Ten spin-½ bosons on Haldane's sphere at 2l = 9 with V₀ and V₁ repulsion, total spin 4

N = 10 spin-½ bosons share the 10 orbitals of one Landau level on a sphere, a finite shell with l = 9/2. That is one flux quantum above the value 2l = N − 2 of the Moore–Read ν = 1 state. With n_m the number of pairs of angular momentum 2l − m (spin triplets for even m, singlets otherwise), and Haldane's pseudopotentials V_m as coefficients,
H = n₀ + 0.1 n₁.
Bound the lowest energy E with total spin S = 4.

Bounds are rounded outwards (lower ones down, upper ones up), and the certificate's constant down. Gaps come from the printed numbers.

The 10 numbers n_m ≥ 0 sum to 45, of which S(S + 1)/2 + 3N(N − 2)/8 = 40 are triplets. Spread evenly over the pair states they give 14.01, the mean energy of all 393,822 states with S = S_z = 4. The best S = 4 vector in 16,216 occupation states (1 s) gives E ≤ 4.91. Gaps to the upper bound are given as shares of the 9.10 gained below that mean.

Minimizing ⟨H⟩ over mean n_m, under conditions that every state obeys, bounds E from below. The rank-k density multipole has the square G_k = 10 + 2 Σ R_k(m) n_m ≥ 0, where the 6j symbol in R_k(m) = 10(−1)^m{9/2 9/2 9−m; 9/2 9/2 k} makes it a polynomial in x = (9 − m)(10 − m)/49.5 − 1: R₁ = x, R₂ = (99 x² + 2 x − 33)/64. The spin density gives G′_k = 30 + 2 (Σ_triplet − 3 Σ_singlet) R_k n_m ≥ 0.
The G_k with k ≤ 1 leave the bound at the trivial 0.
With G₁ and G₂ alone, the minimum 0.44 has n₁ = 40/9, n₂ = 790/27, n₈ = 290/27 and n₉ = 5/9, where R₂ ≈ −0.182, −0.485, 0.879, 1.000 and G₁ = G₂ = 0.
With G₁, …, G₃ alone, the minimum 2.93 has n₀ ≈ 2.44, n₁ = 5, n₂ ≈ 20.86, n₄ = 23/13 and n₆ ≈ 14.93, where R₃ ≈ 0.294, −0.490, −0.261, 0.451, 0.092 and G₁ = G₂ = G₃ = 0.
Each row gives the bound, and the multipole that its minimum violates most (relative to its constant term), both from unrounded n_m.
conditions | E ≥ | gap | worst multipole | time
G_k, k ≤ 1 | 0.00 | 54% | G₂ = −27 | <1 ms
G_k, k ≤ 2 | 0.44 | 49% | G₃ = −27 | <1 ms
G_k, k ≤ 3 | 2.93 | 22% | all ≥ 0 | 1 ms
all G_k, G′_k | 2.93 | 22% | all ≥ 0 | 4 ms

A rounded certificate for the full linear program subtracts
0.271 G₁ + 0.231 G₂ + 0.136 G₃ + 0.153 (triplets − 40)
from H, leaving the constant −0.2600 and pair energies ≥ 0.0707. So E ≥ 45·0.0707 − 0.2600 ≥ 2.92. The best trial state's excess of 1.99 over that sits, by unrounded values, in G₃ (35%), G₂ (31%), n₈ (13%), n₇ (7%), n₉ (5%) and n₃ (5%), with the other 4% in smaller terms. The unrounded certificate, which isn't printed, proves the stronger 2.93.

In all, 2.93 ≤ E ≤ 4.91, with the lower bound from the unrounded certificate.

The mean n_m at each optimum, and the structure factor from all the unrounded n_m (uncertified):
m | x | spread evenly | linear program | best trial
0 | 0.82 | 13.82 | 2.44 | 4.62
1 | 0.45 | 1.89 | 5.00 | 2.94
2 | 0.13 | 10.91 | 20.86 | 17.36
3 | −0.15 | 1.44 | 0 | 0.48
4 | −0.39 | 8.00 | 1.77 | 8.69
5 | −0.60 | 1.00 | 0 | 0.56
6 | −0.76 | 5.09 | 14.93 | 6.57
7 | −0.88 | 0.56 | 0 | 0.70
8 | −0.96 | 2.18 | 0 | 2.76
9 | −1.00 | 0.11 | 0 | 0.32
G_k/10 for k = 1, …, 9, linear program: 0, 0, 0, 0.49, 3.82, 1.60, 0.79, 2.63, 1.90.
Best trial: 0.00, 0.27, 0.52, 1.58, 2.08, 2.01, 1.79, 1.86, 1.76.

The same conditions, spin by spin:
S | E ≥ | E ≤
0 | 2.07 | 4.05
1 | 2.14 | 4.09
2 | 2.28 | 4.31
3 | 2.53 | 4.61
4 | 2.93 | 4.91
5 | 3.77 | 5.65
No spin is excluded for the ground state. A Zeeman term −B S_z forces S = 5 when B > 2.72.